Ising model on the three-layer fcc(111) film: how to share the energy among clusters

The infinite three-layer fcc(111) film consists of the integer points (x, y, z) with x − y ≡ z mod 3 and z = 0, 2 (type A) or 1 (type B), with metric R² = x² + xy + y² + 2z². Each site has a spin σ = ±1, and H = Σ J σᵢσⱼ, counting each pair once, with couplings labelled by symmetry class.

class | R² | example | pairs per site
1 | 3 | (0,0,0) to (1,1,0), A–A | 2
1′ | 3 | (0,0,0) to (1,0,1), A–B | 2
1″ | 3 | (1,0,1) to (0,2,1), B–B | 1

Bound the ground-state energy per site, E₀, for (J₁, J₁′, J₁″) = (3, 1, 3), (4, 2, −1) and (12, −11, 3).

With spatial averages C = ⟨σᵢσⱼ⟩, the energy per site is E = 2J₁C₁ + 2J₁′C₁′ + J₁″C₁″. If a cluster's energy ε averages to E over its symmetry images, then E₀ ≥ min ε. Equal shares divide each coefficient by the number of such terms in the cluster. Optimized shares, from a linear program, move weight between terms that are congruent under the lattice's symmetries. Consistent marginals also allow differences of congruent products that are not in H, which average to zero too. Every bound is checked exactly on all states. The clusters need not be nested, and a site's letter also stands for its value.

sites | cluster | terms in C₁, C₁′, C₁″ | states up to symmetry
6 | a (0,0,0), b (1,1,0), c (−1,2,0), d (1,0,1), e (−1,1,1), f (0,2,1) | 3, 6, 3 | 20
7 | a (0,0,0), b (1,1,0), c (−1,2,0), d (1,0,1), e (−1,1,1), f (0,2,1), g (0,1,2) | 3, 9, 3 | 40
8 | a (0,0,0), b (1,1,0), c (−1,2,0), d (1,0,1), e (0,2,1), f (2,0,2), g (0,1,2), k (1,2,2) | 6, 8, 1 | 84
10 | a (2,−1,0), b (0,0,0), c (−2,1,0), d (1,1,0), e (−1,2,0), f (0,3,0), g (1,0,1), k (−1,1,1), l (0,2,1), m (0,1,2) | 9, 12, 3 | 240
13 | a (2,−1,0), b (0,0,0), c (1,1,0), d (2,−2,1), e (0,−1,1), f (3,−1,1), g (1,0,1), k (−1,1,1), l (2,1,1), m (0,2,1), o (1,−1,2), p (2,0,2), r (0,1,2) | 6, 18, 12 | 828

The 6-site cluster can be checked by hand. The table below lists its states up to symmetry and a flip of all spins, with their sums of the terms in C₁, C₁′, C₁″, and their energies.
For (3, 1, 3), equal shares for (C₁, C₁′, C₁″) are (2, 1/3, 1), which gives ε₁ ≥ −11/3.
For (4, 2, −1), equal shares are (8/3, 2/3, −1/3), which gives ε₂ ≥ −5.
For (12, −11, 3), equal shares are (8, −11/3, 1), which gives ε₃ ≥ −49/3.

abcdef | sums of its terms | 3ε₁ | 3ε₂ | 3ε₃
++++++ | 3, 6, 3 | 33 | 33 | 15
+++++− | 3, 2, −1 | 17 | 29 | 47
++++−− | 3, −2, −1 | 13 | 21 | 91
+++−−− | 3, −6, 3 | 21 | 9 | 147
++−+++ | −1, 2, 3 | 5 | −7 | −37
++−++− | −1, 2, −1 | −7 | −3 | −49
++−+−− | −1, 2, −1 | −7 | −3 | −49
++−−++ | −1, −2, −1 | −11 | −11 | −5
++−−+− | −1, −2, −1 | −11 | −11 | −5
++−−−− | −1, −2, 3 | 1 | −15 | 7

For (3, 1, 3), take σ = −1 only where x + y ≡ 0 mod 2 (6-site cell). Its moments (C₁, C₁′, C₁″) are (−1/3, −1/3, −1/3), so E₀ ≤ −11/3. The table gives a lowest state of each cluster under equal shares, and its lower bounds. Gaps, in brackets, are relative to the ordering energy (a uniformly random configuration’s energy minus this one’s), 11/3. Consistent marginals gain nothing over optimized shares on these clusters. An entry “same” repeats the bound to its left.

sites | lowest state | equal | optimized
6 | ++−−++ | −11/3 | same
7 | ++−−++− | −11/3 | same
8 | ++−−+++− | −6 (64%) | −5 (36%)
10 | +++−−+−−++ | −11/3 | same
13 | ++−+−−−++−++− | −67/18 (1.5%) | −11/3

So E₀ = −11/3. On 8 sites equal shares pick ++−−+++−, which, averaged over the cluster's symmetries, gives ⟨bd⟩ = 0 but ⟨ad⟩ = −1, although these are congruent.

For (4, 2, −1), take σ = +1 only where 3x + z ≡ 0, 2, 5, 6 mod 9 (9-site cell). Its moments are (−1/3, −1/3, 1), so E₀ ≤ −5. Gaps, in brackets, are relative to the ordering energy, 5. Consistent marginals gain nothing over optimized shares on these clusters.

sites | lowest state | equal | optimized
6 | ++−−−− | −5 | same
7 | ++−−−−+ | −53/9 (18%) | −5
8 | ++−−−++− | −17/3 (13%) | −5
10 | ++−−++−−−+ | −17/3 (13%) | −5
13 | ++−−−−−−+−+−+ | −97/18 (7.8%) | −5

So E₀ = −5. On 7 sites equal shares pick ++−−−−+, which gives ⟨ad⟩ = −1/3 but ⟨dg⟩ = −1.

For (12, −11, 3), take σ = −1 only where x + y + z ≡ 0 mod 2 (6-site cell). Its moments are (−1/3, 1/3, −1/3), so E₀ ≤ −49/3. Gaps, in brackets, are relative to the ordering energy, 49/3. Consistent marginals gain nothing over optimized shares on these clusters.

sites | lowest state | equal | optimized
6 | ++−++− | −49/3 | same
7 | ++−++++ | −155/9 (5.4%) | −49/3
8 | ++−+−++− | −22 (35%) | −49/3
10 | +++−−+++−+ | −49/3 | same
13 | ++−++++−−−++− | −355/18 (21%) | −49/3

So E₀ = −49/3.

The linear programs for the two largest clusters took 0.09 s on 10 sites and 0.3 s on 13 sites.